Ising model on the stretched triangular lattice, with J₁, J₂, J₃ and Y

The infinite stretched triangular lattice consists of the integer points (x, y) with x + y even, with metric R² = x² + 5y². Each site has a spin σ = ±1, and H = Σ J σᵢσⱼ + Σ Y σᵢσⱼσₖσₗ, counting each pair once, with couplings labelled by symmetry class. Y acts on every image of the rhombus (1,−1), (0,0), (2,0), (1,1) (1 per site).

class | R² | example | pairs per site
1 | 4 | (0,0) to (2,0) | 1
2 | 6 | (0,0) to (1,1) | 2
3 | 14 | (0,0) to (3,1) | 2

Bound the ground-state energy per site, E₀, for (J₁, J₂, J₃, Y) = (2, 1, −1, 1), (3, −1, 3, −1), (5, 4, 1, 1) and (5, 2, 1, −1).

With spatial averages C = ⟨σᵢσⱼ⟩ and U = ⟨σᵢσⱼσₖσₗ⟩, the energy per site is E = J₁C₁ + 2J₂C₂ + 2J₃C₃ + YU. An inequality that holds in every state of a small cluster can be averaged over all the cluster's symmetry images. That makes it a linear constraint on these moments in any configuration, periodic or not. Below, a, b, c, … are the values on a cluster's sites, in order, and brackets give the classes of their pairs. Each step adds a constraint that the last optimum violates, and minimizes E again. The steps were picked from a wider search, with the final certificate known.

For (2, 1, −1, 1), E = 2C₁ + 2C₂ − 2C₃ + U. Term by term, E ≥ −7 at the moments (C₁, C₂, C₃, U) = (−1, −1, 1, −1).
On the triangle a (0,0), b (2,0), c (1,1) [ab in class 1; ac, bc in 2], ⟨(a+b+c)²⟩ = 3 + 2C₁ + 4C₂ ≥ 1, as the sum is odd, so L₁ = 1 + C₁ + 2C₂ ≥ 0. It was −2 at the last optimum; now linear programming gives E ≥ −5 at (−1, 0, 1, −1).
On the triangle a (−2,0), b (0,0), c (1,1) [ab in 1; bc in 2; ac in 3], (a+b−c)² ≥ 1 gives L₂ = 1 + C₁ − C₂ − C₃ ≥ 0. It was −1; now E ≥ −13/3 at (−1/3, −1/3, 1, −1).
On the rhombus a (1,−1), b (0,0), c (2,0), d (1,1), add these lines, whose means follow the arrows:
  ab + ac + bd + cd → 4C₂
  2abcd → 2U
Over 2⁴ states the least sum is −2, so L₃ = 1 + 2C₂ + U ≥ 0. It was −2/3; now E ≥ −11/3 at (−1/3, −1/3, 1, −1/3).
The certificate is E + 11/3 = (2/3)L₁ + (4/3)L₂ + L₃ + (2/3)(1 − C₃), in which no term is negative. From above, a search of periodic cells suggests σ = −1 only where x ≡ 0 mod 3 (3-site cell). Per cell 2 of 3, 4 of 6 and 0 of 6 pairs are antiparallel, which matches the optimum, so E₀ = −11/3.
Relative to the ordering energy (a uniformly random configuration’s energy minus this one’s), 11/3, the gap went 91%, 36%, 18%, 0, and dropping one constraint reopens it to 36% (L₁), 36% (L₂) or 18% (L₃). For general couplings the multipliers are (J₁ + 2J₂ − 2Y)/3 on L₁, (2J₁ − 2J₂ + 2Y)/3 on L₂, Y on L₃ and (2J₂ − 2J₁ − 6J₃ − 2Y)/3 on (1 − C₃). Varying Y alone, the proof holds for 0 ≤ Y ≤ 2. Above 2 the structure is beaten by σ = −1 only where x ≡ 0, 1 mod 4 (4-site cell), with moments (−1, 0, 0, −1).

For (3, −1, 3, −1), E = 3C₁ − 2C₂ + 6C₃ − U. With L₁ to L₃, E ≥ −12 at (−1, 1, −1, 1).
On the sites of L₁, (a+b−c)² ≥ 1 gives L₄ = 1 + C₁ − 2C₂ ≥ 0. It was −2; now E ≥ −10 at (−1, 0, −1, 1).
On the sites of L₂, (a+b+c)² ≥ 1 gives L₅ = 1 + C₁ + C₂ + C₃ ≥ 0. It was −1; now E ≥ −26/3 at (−1/3, 1/3, −1, 1).
On a (1,−1), b (−2,0), c (0,0), d (2,0), e (1,1), add:
  cd → C₁
  ab + be → 2C₃
  −acde → −U
Over 2⁵ states the least sum is −2, so L₆ = 2 + C₁ + 2C₃ − U ≥ 0. It was −4/3; now E ≥ −22/3 at (−1/3, 1/3, −1, −1/3).
The certificate is E + 22/3 = (4/3)L₄ + (2/3)L₅ + L₆ + (10/3)(1 + C₃). Take σ = −1 only where x ≡ 0, 1, 2 mod 6 (6-site cell). Per cell 4 of 6, 4 of 12 and 12 of 12 pairs are antiparallel, which matches the optimum, so E₀ = −22/3.
Relative to the ordering energy, 22/3, the gap went 64%, 36%, 18%, 0, and dropping one constraint reopens it to 36% (L₄), 9.1% (L₅) or 18% (L₆). As C₁ = −1/3 + (1/3)L₄ + (2/3)L₅ − (2/3)(1 + C₃), any configuration within ε of E₀ has −1/3 − (1/5)ε ≤ C₁ ≤ −1/3 + ε.

For (5, 4, 1, 1), E = 5C₁ + 8C₂ + 2C₃ + U. With L₁ to L₆, E ≥ −6 at (−1, 0, 0, −1).
The certificate is E + 6 = 3L₁ + 2L₅ + (1 + U). Take σ = −1 only where x ≡ 0, 1 mod 4 (4-site cell). Per cell 4 of 4, 4 of 8 and 4 of 8 pairs are antiparallel, which matches the optimum, so E₀ = −6.
Relative to the ordering energy, 6, dropping one constraint reopens the gap to 67% (L₁) or 33% (L₅). For general couplings the multipliers are J₂ − J₃ on L₁, 2J₃ on L₅, J₁ − J₂ − J₃ on (1 + C₁) and Y on (1 + U). Varying J₃ alone, the proof holds for 0 ≤ J₃ ≤ 1.

For (5, 2, 1, −1), E = 5C₁ + 4C₂ + 2C₃ − U. With L₁ to L₆, E ≥ −6 at (−1, 0, 0, 1).
The certificate is E + 6 = 2L₁ + L₆ + 2(1 + C₁). Take σ = −1 only where x − y ≡ 0 mod 4 (2-site cell). Per cell 2 of 2, 2 of 4 and 2 of 4 pairs are antiparallel, which matches the optimum, so E₀ = −6.
Relative to the ordering energy, 6, dropping one constraint reopens the gap to 33% (L₁). Dropping just L₆ costs nothing. The simpler choice of σ = +1 everywhere has moments (1, 1, 1, 1), so the certificate's nonzero terms are L₁ = 4, L₆ = 4 and 1 + C₁ = 2, and it lies 2·4 + 4 + 2·2 = 16 above the lower bound.

The searches whose results were kept took 0.5 s.